Ground state of 15 particles with the Riesz repulsion 1/r⁶ in a 3D harmonic trap

15 identical classical particles move in 3 dimensions, each with the energy U = ρ²/2 at distance ρ from the centre. Each of the 105 pairs adds v = 1/r⁶, with r the straight-line distance. Enclose the lowest energy E₀ over all configurations.

Bounds, including the cost of any other n, are rounded outwards (lower ones down, upper ones up). Gaps come from the printed bounds.

The tangent in r² at r = 1.76 gives v ≥ 0.13458 − 0.032586r² (rounded outwards). As Σ_pairs r² ≤ 15 Σρ², each particle is left with U − 0.48879ρ² ≥ 0, and E₀ ≥ 14.13.

The best of 600 numerical descents (point group D6d), with its particles grouped by ρ, and with distances and energies from the unrounded positions:
particles | ρ | nearest r | ΣU | Σv within
1 | 0 | 1.404 | 0 | 0
14 | 1.4 to 1.52 | 1.36 to 1.4 | 15.760 | 4.003
Pairs between rows add 1.250. The total, verified and rounded up, gives E₀ ≤ 21.02.

Let K(x, x′) = Σ_m K_m(ρ, ρ′) P_m(cos γ), with Legendre polynomials of the angle γ at the centre. If each K_m is a positive semidefinite form in a few functions of ρ, then Σ_ij K, with i = j included, is a sum of squares. Subtracting it and sharing the one-body terms among the pairs gives E₀ ≥ 105 min [v − 2K(x, x′) + W(x) + W(x′)] with W = [U − K(x, x)]/14. With functions adapted to the trial configuration above, a semidefinite program picks K at sampled positions, and the minimum is then bounded rigorously on small cells, and far out by the growth of U. Its dual, the relaxed optimum, is a pair distribution that no configuration need have. The table gives its (uncertified) particle count and mean ρ in zones cut midway between the rows above. Gaps are relative to 15a|v′(a)| = 14.2, with a = 1.36 the median nearest distance.
functions for m = 0, 1, … | relaxed optimum | lower bound | gap | seconds
3 1 1 | 1.14 at 0.17, 13.86 at 1.24 | 15.57 | 38% | 6.1
4 2 1 1 1 | 0.06 at 0.35, 14.94 at 1.27 | 17.94 | 22% | 7.8
4 3 2 2 1 1 | 1.02 at 0.05, 13.98 at 1.48 | 20.62 | 2.8% | 7.8
5 3 3 2 2 2 1 1 | 1 at ≈0, 14 at 1.49 | 20.78 | 1.7% | 8.6
6 4 4 3 3 2 2 1 1 1 1 | 1 at 0.01, 14 at 1.49 | 20.82 | 1.4% | 9.6

A harmonic costs nothing on a thin shell where its own sum vanishes. On the trial's largest row, the unrounded angles give Σ_ij P_m(cos γ) = 0, 0.33, 0, 0.03, 0, 34.51, 45.29, 0.41, 0.45, 3.59 for m = 1 to 10. Of the best kernel's gap of 0.20 (with shares from unrounded values), 22% is the trial's Σ_ij K, led by m = 2 (18%). Passing from sampled positions to whole cells loses 4%, and the rest is pairs above the minimum.

The number n of particles with ρ < 0.6875 is 1 in the trial and 1 in the best kernel's relaxed optimum. Once n is fixed, pairs with two, one or no particles there can have separate minima. For n = 1 a new kernel gives 14 × 0.19805 + 91 × 0.19841 ≥ 20.82. One more kernel is made for n = 0 and one for n = 2 to 15 together (32 s in all), and each n takes the best bound from any kernel, the earlier ones included:
n | E, at least
0 | 21.41
1 | 20.82
2 | 21.28
3 | 21.81
4 to 15 | 22.34
Every ground state thus has n = 1, and any other n costs at least 0.26 more. In all, 20.82 ≤ E₀ ≤ 21.02, a gap of 1.4% against the tangent's 49%.